Free energy of the three-level solid-on-solid model on the star (3.12.12) lattice

The infinite star (3.12.12) lattice has sites A to F in each cell (x,y). The bonds are A–B, A–C, A–F(0,−1), B–C, B–E(−1,0), C–D, D–E, D–F, E–F and their translates, where a bare letter means cell 0. Each site has a height h = 0 to 2, with steps gᵢⱼ = |hᵢ − hⱼ|, and eᵢ is 1 at either wall (h = 0 or 2) and 0 between them. The Boltzmann weight has a factor (1/2)^gᵢⱼ for each bond and (3/2)^eᵢ for each site. Z sums these weights on a box of N sites with free boundaries. Bound p = lim (ln Z)/N, which is −βf per site.

Bounds are rounded outwards (lower ones down, upper ones up). Gaps and percentages come from the printed numbers.

Give the states 0, 1, 2 independent probabilities (29/35, 1/7, 1/35) on every site. By Gibbs–Bogoliubov, p is at least any state's entropy plus its mean log weight, here 0.5354 + 0.5094 ln(1/2) + (6/7) ln(3/2), so p ≥ 0.5298.

Order the sites by y, then x, then letter, and write the weight as a product of one factor W per site, which depends on that site and on a few earlier ones, its shield. Summing over the last site turns its W into a number R(shield), and so on backwards, so each site multiplies Z by between min R and max R. Moving a positive factor from some sites in one W to their translates in another leaves p unchanged, and can make R more even. Each site is numbered 0, and its shield 1, 2, … is the first k of its list, but always includes those before the semicolon, with which it interacts.
A: F(0,−1); E(−1,0), F(1,−1), F(−1,0), F(2,−1), F(−2,0)
B: A, E(−1,0); F(1,−1), F(−1,0), F(2,−1), F(−2,0)
C: B, A; F(1,−1), F(−1,0), F(2,−1), F(−2,0)
D: C; F(1,−1), F(−1,0), F(2,−1), F(−2,0), F(3,−1)
E: D; F(1,−1), F(2,−1), F(−1,0), F(3,−1), F(−2,0)
F: E, D; F(−1,0), F(2,−1), F(−2,0), F(1,−1)
Shield states are listed up to reflecting the heights.

With nothing moved, only the sites that interact with site 0 matter.
A: W = (1/2)^g₀₁ · (3/2)^e₀, so R(0) = 3/2 + 1/2 + 3/8 = 19/8, R(1) = 2×3/4 + 1 = 5/2.
B: W = (1/2)^(g₀₁ + g₀₂) · (3/2)^e₀, so R(00) = 3/2 + 1/4 + 3/32 = 59/32, R(01) = R(10) = 3/4 + 1/2 + 3/16 = 23/16, R(02) = 2×3/8 + 1/4 = 1, R(11) = 2×3/8 + 1 = 7/4.
C: W = (1/2)^(g₀₁ + g₀₂) · (3/2)^e₀, so R(00) = 3/2 + 1/4 + 3/32 = 59/32, R(01) = R(10) = 3/4 + 1/2 + 3/16 = 23/16, R(02) = 2×3/8 + 1/4 = 1, R(11) = 2×3/8 + 1 = 7/4.
D: W = (1/2)^g₀₁ · (3/2)^e₀, so R(0) = 3/2 + 1/2 + 3/8 = 19/8, R(1) = 2×3/4 + 1 = 5/2.
E: W = (1/2)^g₀₁ · (3/2)^e₀, so R(0) = 3/2 + 1/2 + 3/8 = 19/8, R(1) = 2×3/4 + 1 = 5/2.
F: W = (1/2)^(g₀₁ + g₀₂) · (3/2)^e₀, so R(00) = 3/2 + 1/4 + 3/32 = 59/32, R(01) = R(10) = 3/4 + 1/2 + 3/16 = 23/16, R(02) = 2×3/8 + 1/4 = 1, R(11) = 2×3/8 + 1 = 7/4.
Hence 19/8 × 1 × 1 × 19/8 × 19/8 × 1 ≤ e^(6p) ≤ 5/2 × 59/32 × 59/32 × 5/2 × 5/2 × 59/32, and 0.432 ≤ p ≤ 0.765.

At k = 1, move factors from 1 of A to 0 of F; 1 of D to 0 of C; 1,2 of C to 0,1 of B and 1,2 of F to 0,1 of E.
A: W = (1/2)^g₀₁ · (3/2)^e₀ · (12/11)^e₁, so R(0) = 18/11 + 6/11 + 9/22 = 57/22, R(1) = 2×3/4 + 1 = 5/2.
B: W = (1/2)^(g₀₁ + g₀₂) · (3/2)^e₀ · (3/4)^g₀₁, so R(00) = 3/2 + 3/16 + 27/512 = 891/512, R(01) = 3/4 + 3/8 + 27/256 = 315/256, R(02) = 3/8 + 3/16 + 27/128 = 99/128, R(10) = 9/16 + 1/2 + 9/64 = 77/64, R(11) = 2×9/32 + 1 = 25/16.
C: W = (1/2)^(g₀₁ + g₀₂) · (3/2)^e₀ · (11/12)^e₀ · (4/3)^g₁₂, so R(00) = 11/8 + 1/4 + 11/128 = 219/128, R(01) = R(10) = 11/12 + 2/3 + 11/48 = 29/16, R(02) = 2×11/18 + 4/9 = 5/3, R(11) = 2×11/32 + 1 = 27/16.
D: W = (1/2)^g₀₁ · (3/2)^e₀ · (12/11)^e₁, so R(0) = 18/11 + 6/11 + 9/22 = 57/22, R(1) = 2×3/4 + 1 = 5/2.
E: W = (1/2)^g₀₁ · (3/2)^e₀ · (3/4)^g₀₁, so R(0) = 3/2 + 3/8 + 27/128 = 267/128, R(1) = 2×9/16 + 1 = 17/8.
F: W = (1/2)^(g₀₁ + g₀₂) · (3/2)^e₀ · (11/12)^e₀ · (4/3)^g₁₂, so R(00) = 11/8 + 1/4 + 11/128 = 219/128, R(01) = R(10) = 11/12 + 2/3 + 11/48 = 29/16, R(02) = 2×11/18 + 4/9 = 5/3, R(11) = 2×11/32 + 1 = 27/16.
Hence 5/2 × 99/128 × 5/3 × 5/2 × 267/128 × 5/3 ≤ e^(6p) ≤ 57/22 × 891/512 × 29/16 × 57/22 × 17/8 × 29/16, and 0.555 ≤ p ≤ 0.734.

At k = 4, move factors from 1 of D to 0 of C; 1,2 of A to 2,0 of E; 1,2 of B to 0,2 of A; 1,2 of C to 0,1 of B; 1,2 of D to 0,3 of C; 1,2 of E to 0,2 of D and 1,2 of F to 0,1 of E.
A: W = (1/2)^g₀₁ · (3/2)^e₀ · (13/11)^g₁₂ · (7/10)^g₀₂. The 41 sums run from R(0000) = 1.500 + 0.350 + 0.184 = 2.034 to R(1000) = 0.8864 + 0.8273 + 0.4343 = 2.148.
B: W = (1/2)^(g₀₁ + g₀₂) · (3/2)^e₀ · (10/7)^g₁₂ · (3/4)^g₀₁. The 41 sums run from R(1100) = 2×0.2813 + 1 ≈ 1.563 to R(0100) = 1.071 + 0.536 + 0.151 = 1.758.
C: W = (1/2)^(g₀₁ + g₀₂) · (3/2)^e₀ · (23/24)^e₀ · (4/3)^g₁₂ · (20/21)^g₀₃. The 41 sums run from R(0020) = 1.304 + 0.238 + 0.090 = 1.632 to R(0100) = 0.9583 + 0.6349 + 0.2173 ≈ 1.811.
D: W = (1/2)^g₀₁ · (3/2)^e₀ · (24/23)^e₁ · (21/20)^g₁₂ · (10/11)^g₀₂. The 41 sums run from R(0000) = 1.5652 + 0.4743 + 0.3234 ≈ 2.363 to R(0100) = 1.4941 + 0.5478 + 0.3735 ≈ 2.415.
E: W = (1/2)^g₀₁ · (3/2)^e₀ · (11/13)^g₀₂ · (11/10)^g₁₂ · (3/4)^g₀₁. The 41 sums run from R(0200) = 1.2995 + 0.3839 + 0.2552 ≈ 1.939 to R(0100) = 1.396 + 0.413 + 0.196 = 2.005.
F: W = (1/2)^(g₀₁ + g₀₂) · (3/2)^e₀ · (4/3)^g₁₂. The 41 sums run from R(1100) = 2×3/8 + 1 = 7/4 to R(0100) = 1 + 2/3 + 1/4 = 23/12.
Hence, rounding outwards, 2.033 × 1.562 × 1.631 × 2.362 × 1.938 × 7/4 ≤ e^(6p) ≤ 2.148 × 1.758 × 1.811 × 2.416 × 2.005 × 23/12, and 0.620 ≤ p ≤ 0.692.

Next, arbitrary moved factors are optimized for each side separately, the lower one by a local search. The upper bound is then the Markov entropy decomposition, which replaces the entropy per site by that of a site given its shield. Gaps are relative to Δ = p − 0.4447, the gain over uniformly random states, which is 0.215 at the midpoint of the best bounds.
k | shield states | p ≥ | p ≤ | gap/Δ | time
1 | 21 | 0.614 | 0.708 | 44% | 0.2 s
2 | 30 | 0.653 | 0.666 | 6.0% | 0.2 s
3 | 84 | 0.6578 | 0.6612 | 1.6% | 0.3 s
4 | 246 | 0.6589 | 0.6602 | 0.60% | 0.6 s
5 | 732 | 0.65934 | 0.65976 | 0.20% | 3 s
6 | 2,190 | 0.65948 | 0.65960 | 0.056% | 7 s

The Bethe approximation, 0.6265, lies 15% of Δ below the best lower bound. At k = 4, the upper bound is 0.765 with nothing moved, 0.7382 with one-site factors, 0.6603 with pairs and 0.6602 with triples, as with all factors.

The local distribution that attains the k = 6 upper bound has, uncertified, ⟨gᵢⱼ⟩ = 0.467 and ⟨eᵢ⟩ = 0.731, against 0.340 and 0.857 in the product state. With the weight (3/2)^(eᵢ) changed to w^(eᵢ), w = 25/17 gives p ≤ 0.64521 and w = 153/100 gives p ≤ 0.67415. As p is convex in ln w, with slope ⟨eᵢ⟩, chords to p ≥ 0.65948 prove 0.720 ≤ ⟨eᵢ⟩ ≤ 0.741, averaged over sites.